Energy bounds for the spin-½ XX chain with bonds from the substitution A → AB, B → AAAB

An infinite chain has spins Sₙ of length ½ (ħ = 1). A bond of type A adds SˣₙSˣₙ₊₁ + SʸₙSʸₙ₊₁ to H, and one of type B adds 0.75 (SˣₙSˣₙ₊₁ + SʸₙSʸₙ₊₁). The letters are those of the infinite word that A → AB, B → AAAB generates. Bound the ground-state energy per site, e.

Bounds are rounded outwards (lower ones down, upper ones up). Gaps come from the printed bounds.

The word begins ABAAABABABABAAABABAAABAB. The letter counts transform by [[1, 3], [1, 1]], with leading eigenvalue 1 + √3, so A and B have frequencies (3 − √3)/2 and (−1 + √3)/2. Counting longer words in the substituted ones gives theirs likewise. Share each term equally among the windows of three spins that hold it. H is the sum of the windows' operators, so e is at least the mean of their lowest levels.

bonds | frequency | operator | lowest level
AA | 2 − √3 | 0.5 (Sˣ₁Sˣ₂ + Sʸ₁Sʸ₂) + 0.5 (Sˣ₂Sˣ₃ + Sʸ₂Sʸ₃) | −√2/4 ≈ −0.3536
AB | (−1 + √3)/2 | 0.5 (Sˣ₁Sˣ₂ + Sʸ₁Sʸ₂) + 0.375 (Sˣ₂Sˣ₃ + Sʸ₂Sʸ₃) | −0.3125
BA | (−1 + √3)/2 | 0.375 (Sˣ₁Sˣ₂ + Sʸ₁Sʸ₂) + 0.5 (Sˣ₂Sˣ₃ + Sʸ₂Sʸ₃) | −0.3125

So e ≥ −0.3236.

On five spins equal shares give −0.3129. Shares may depend on the word, if they still add up along the chain. These optimized and rounded ones do better:

bonds | frequency | operator | lowest level
AAAB | (2 − √3)/2 | 0.2 (Sˣ₁Sˣ₂ + Sʸ₁Sʸ₂) + 0.35 (Sˣ₂Sˣ₃ + Sʸ₂Sʸ₃) + 0.4 (Sˣ₃Sˣ₄ + Sʸ₃Sʸ₄) + 0.15 (Sˣ₄Sˣ₅ + Sʸ₄Sʸ₅) | −0.3693
AABA | (2 − √3)/2 | 0.15 (Sˣ₁Sˣ₂ + Sʸ₁Sʸ₂) + 0.25 (Sˣ₂Sˣ₃ + Sʸ₂Sʸ₃) + 0.2 (Sˣ₃Sˣ₄ + Sʸ₃Sʸ₄) + 0.15 (Sˣ₄Sˣ₅ + Sʸ₄Sʸ₅) | −(3 + 5√2)/40 ≈ −0.2518
ABAA | (2 − √3)/2 | 0.15 (Sˣ₁Sˣ₂ + Sʸ₁Sʸ₂) + 0.25 (Sˣ₂Sˣ₃ + Sʸ₂Sʸ₃) + 0.25 (Sˣ₃Sˣ₄ + Sʸ₃Sʸ₄) + 0.15 (Sˣ₄Sˣ₅ + Sʸ₄Sʸ₅) | −(3 + √59)/40 ≈ −0.2670
ABAB | (−3 + 2√3)/2 | 0.15 (Sˣ₁Sˣ₂ + Sʸ₁Sʸ₂) + 0.25 (Sˣ₂Sˣ₃ + Sʸ₂Sʸ₃) + 0.35 (Sˣ₃Sˣ₄ + Sʸ₃Sʸ₄) + 0.15 (Sˣ₄Sˣ₅ + Sʸ₄Sʸ₅) | −(3 + √83)/40 ≈ −0.3028
BAAA | (2 − √3)/2 | 0.15 (Sˣ₁Sˣ₂ + Sʸ₁Sʸ₂) + 0.4 (Sˣ₂Sˣ₃ + Sʸ₂Sʸ₃) + 0.35 (Sˣ₃Sˣ₄ + Sʸ₃Sʸ₄) + 0.2 (Sˣ₄Sˣ₅ + Sʸ₄Sʸ₅) | −0.3693
BABA | (−3 + 2√3)/2 | 0.15 (Sˣ₁Sˣ₂ + Sʸ₁Sʸ₂) + 0.35 (Sˣ₂Sˣ₃ + Sʸ₂Sʸ₃) + 0.2 (Sˣ₃Sˣ₄ + Sʸ₃Sʸ₄) + 0.15 (Sˣ₄Sˣ₅ + Sʸ₄Sʸ₅) | −(3 + √74)/40 ≈ −0.2901

So e ≥ −0.3061.

From above, cut the chain into blocks in symmetrized ground states, so that cut bonds average to zero. For example, open blocks have ground energies −0.500 for A, −0.375 for B, −1.118 for AAA, −1.008 for AAB, −1.068 for ABA and −0.901 for BAB. Optimized cuts give e ≤ −0.24999 for blocks of up to 2 spins, −0.270 for 4, −0.279 for 6, −0.283 for 8, −0.285 for 10, −0.286 for 12 and −0.288 for 14. With up to six, the main blocks are AAABA (51% of the spins), ABAAA (29%) and ABABA (15%). After 7 substitutions A and B become blocks of 896 and 1552 spins that tile the chain with the frequencies of A and B. On them, matrix-product states of bond dimension 16 have energies of at most −263.69 and −456.82, so the mean energy over the mean length gives e ≤ −0.2943.

In the optimized lower bounds below, each window may pass to the next any operator on their common spins, which can beat the shares printed above. A gap is the distance to −0.2943, as a fraction of |e| ≈ 0.2943.

spins | words | equal shares | gap | optimized | gap | time
3 | 3 | −0.3236 | 10% | −0.3236 | 10% | 0.06 s
4 | 5 | −0.340 | 16% | −0.3231 | 9.8% | 0.2 s
5 | 6 | −0.3129 | 6.3% | −0.306 | 4.0% | 0.3 s
6 | 7 | −0.320 | 8.7% | −0.306 | 4.0% | 0.8 s
7 | 8 | −0.308 | 4.7% | −0.2999 | 1.9% | 7 s

Hence −0.2999 ≤ e ≤ −0.2943. The lower bound comes from the optimized windows of seven spins in this table, by a separate certificate that is not printed.